Lowest level of a polyomino of 13 squares with attractive walls

· · A B ·
· C D E F
G H I J ·
K L M · ·

In the union of these 13 unit squares, a particle has the energy ∫|∇ψ|² + ∮αψ², so that ∂ψ/∂n + αψ = 0 on the boundary. Here α = −0.5 on every wall. Bound the lowest eigenvalue λ, in the continuum. Which shared edges matter most to the lower bound?

Bounds are rounded outwards (lower ones down, upper ones up). Gaps and losses come from the printed bounds.

A constant ψ gives λ ≤ (−0.5×18)/13 = −9/13. Along a straight run of squares, the energy per unit probability is at least the lowest level of an interval with the same length and end coefficients.

direction | runs | length | α at the ends | level ≥
along x | AB | 2 | −0.5, −0.5 | −0.596
along x | CDEF, GHIJ | 4 | −0.5, −0.5 | −0.360
along x | KLM | 3 | −0.5, −0.5 | −0.436
along y | ADIM | 4 | −0.5, −0.5 | −0.360
along y | BEJ, CHL | 3 | −0.5, −0.5 | −0.436
along y | F | 1 | −0.5, −0.5 | −1.090
along y | GK | 2 | −0.5, −0.5 | −0.596

No square's two runs are cheaper than F's, so slicing gives λ ≥ −1.45.

From above, try a piecewise bilinear ψ with these corner values:

 ·  ·  9  8 11  ·
 ·  6  5  5  9 19
 6  4  3  4  9 19
 4  3  3  5  9  ·
 6  4  4  6  ·  ·

Summed over A to M, ∫|∇ψ|² = (76 + 112 + 30 + 16 + 124 + 600 + 28 + 4 + 16 + 124 + 28 + 6 + 30)/6 = 199 and ∫ψ² = (1678 + 2506 + 744 + 658 + 1702 + 7356 + 664 + 382 + 514 + 1702 + 664 + 444 + 744)/36 = 3293/6. The integral of ψ² is 4331/3 where α = −0.5. So λ ≤ −3137/3293 ≤ −0.9526.

Hersch's method gives each shared edge its own number p, and adds p∫ψ² over that edge to the energy on one side and −p∫ψ² on the other, which changes nothing in total. Each square then separates into intervals with these Robin coefficients at their ends (α at walls), and λ is at least the lowest square's level. The table gives each interval's two coefficients and its ground state, with rounded constants and coordinates measured within the square, and adds up the exact levels, each rounded down.

square | x ends: ground state | y ends: ground state | level ≥
A | (−0.5, −0.28): cosh(0.922(1−x) − 0.31) | (0.61, −0.5): sinh(0.434y + 0.89) | −0.850 − 0.189 = −1.039
B | (0.28, −0.5): cosh(0.623x + 0.48) | (−0.07, −0.5): cosh(0.809y − 0.087) | −0.388 − 0.655 = −1.043
C | (−0.5, −0.19): cosh(0.873(1−x) − 0.22) | (0.45, −0.5): cosh(0.529y + 1.3) | −0.762 − 0.280 = −1.042
D | (0.19, −0.44): cosh(0.603x + 0.33) | (0.11, −0.61): cosh(0.821y + 0.13) | −0.364 − 0.675 = −1.039
E | (0.44, −1.11): cosh(1.21x + 0.38) | (0.39, 0.07): cos(0.649y − 0.54) | −1.456 + 0.420 = −1.036
F | (1.11, −0.5): sin(0.214x + 0.19) | (−0.5, −0.5): cosh(1.04y − 0.52) | 0.045 − 1.090 = −1.045
G | (−0.5, 0.22): cosh(0.655(1−x) + 0.35) | (−0.02, −0.5): cosh(0.782y − 0.026) | −0.429 − 0.612 = −1.041
H | (−0.22, −0.22): cosh(0.676x − 0.34) | (−0.07, −0.45): cosh(0.766y − 0.092) | −0.457 − 0.587 = −1.044
I | (0.22, −0.84): cosh(0.999x + 0.22) | (0.08, −0.11): cosh(0.198y + 0.43) | −0.999 − 0.040 = −1.039
J | (0.84, −0.5): sinh(0.268x + 0.33) | (−0.5, −0.39): cosh(0.982(1−y) − 0.42) | −0.072 − 0.965 = −1.037
K | (−0.5, 0.18): cosh(0.676(1−x) + 0.27) | (−0.5, 0.02): cosh(0.761(1−y) + 0.026) | −0.458 − 0.580 = −1.038
L | (−0.18, −0.3): cosh(0.710x − 0.26) | (−0.5, 0.07): cosh(0.735(1−y) + 0.096) | −0.505 − 0.540 = −1.045
M | (0.3, −0.5): cosh(0.612x + 0.54) | (−0.5, −0.08): cosh(0.814(1−y) − 0.099) | −0.375 − 0.663 = −1.038

Hence λ ≥ −1.045, set by F and L. Subdividing tightens this. Each row below uses the optimal p on its grid for the lower bound, and Rayleigh–Ritz with piecewise biquadratic functions for the upper one. Graded parts grow as 1:3:5:… from both ends.

parts per side | numbers p | functions | lower | upper | gap/(−upper) | time
1 | 17 | 71 | −1.042 | −1.024 | 1.8% | 6 ms
2 equal | 86 | 245 | −1.0362 | −1.0272 | 0.88% | 20 ms
4 graded | 380 | 905 | −1.0311 | −1.0286 | 0.24% | 30 ms
8 graded | 1592 | 3473 | −1.02957 | −1.02893 | 0.062% | 0.1 s
16 graded | 6512 | 13601 | −1.02915 | −1.02898 | 0.017% | 0.5 s

The undivided squares give −1.042 with optimal p. Here one edge at a time is held at p = 0, a plain Neumann cut, and the others are re-optimized.

edge | size of its best p | λ ≥ | loss
E–F | 1.12 | −1.685 | 0.643
I–J | 0.84 | −1.086 | 0.044
A–D | 0.61 | −1.080 | 0.038
E–J | 0.39 | −1.069 | 0.027
A–B | 0.29 | −1.059 | 0.017
D–E | 0.44 | −1.051 | 0.009
C–H | 0.46 | −1.047 | 0.005
L–M | 0.30 | −1.044 | 0.002
B–E | 0.07 | −1.044 | 0.002
G–H | 0.22 | −1.044 | 0.002
C–D | 0.19 | −1.043 | 0.001
K–L | 0.18 | −1.043 | 0.001
H–I | 0.22 | −1.042 | <0.001
I–M | 0.08 | −1.042 | <0.001

No other edge costs more than the last row.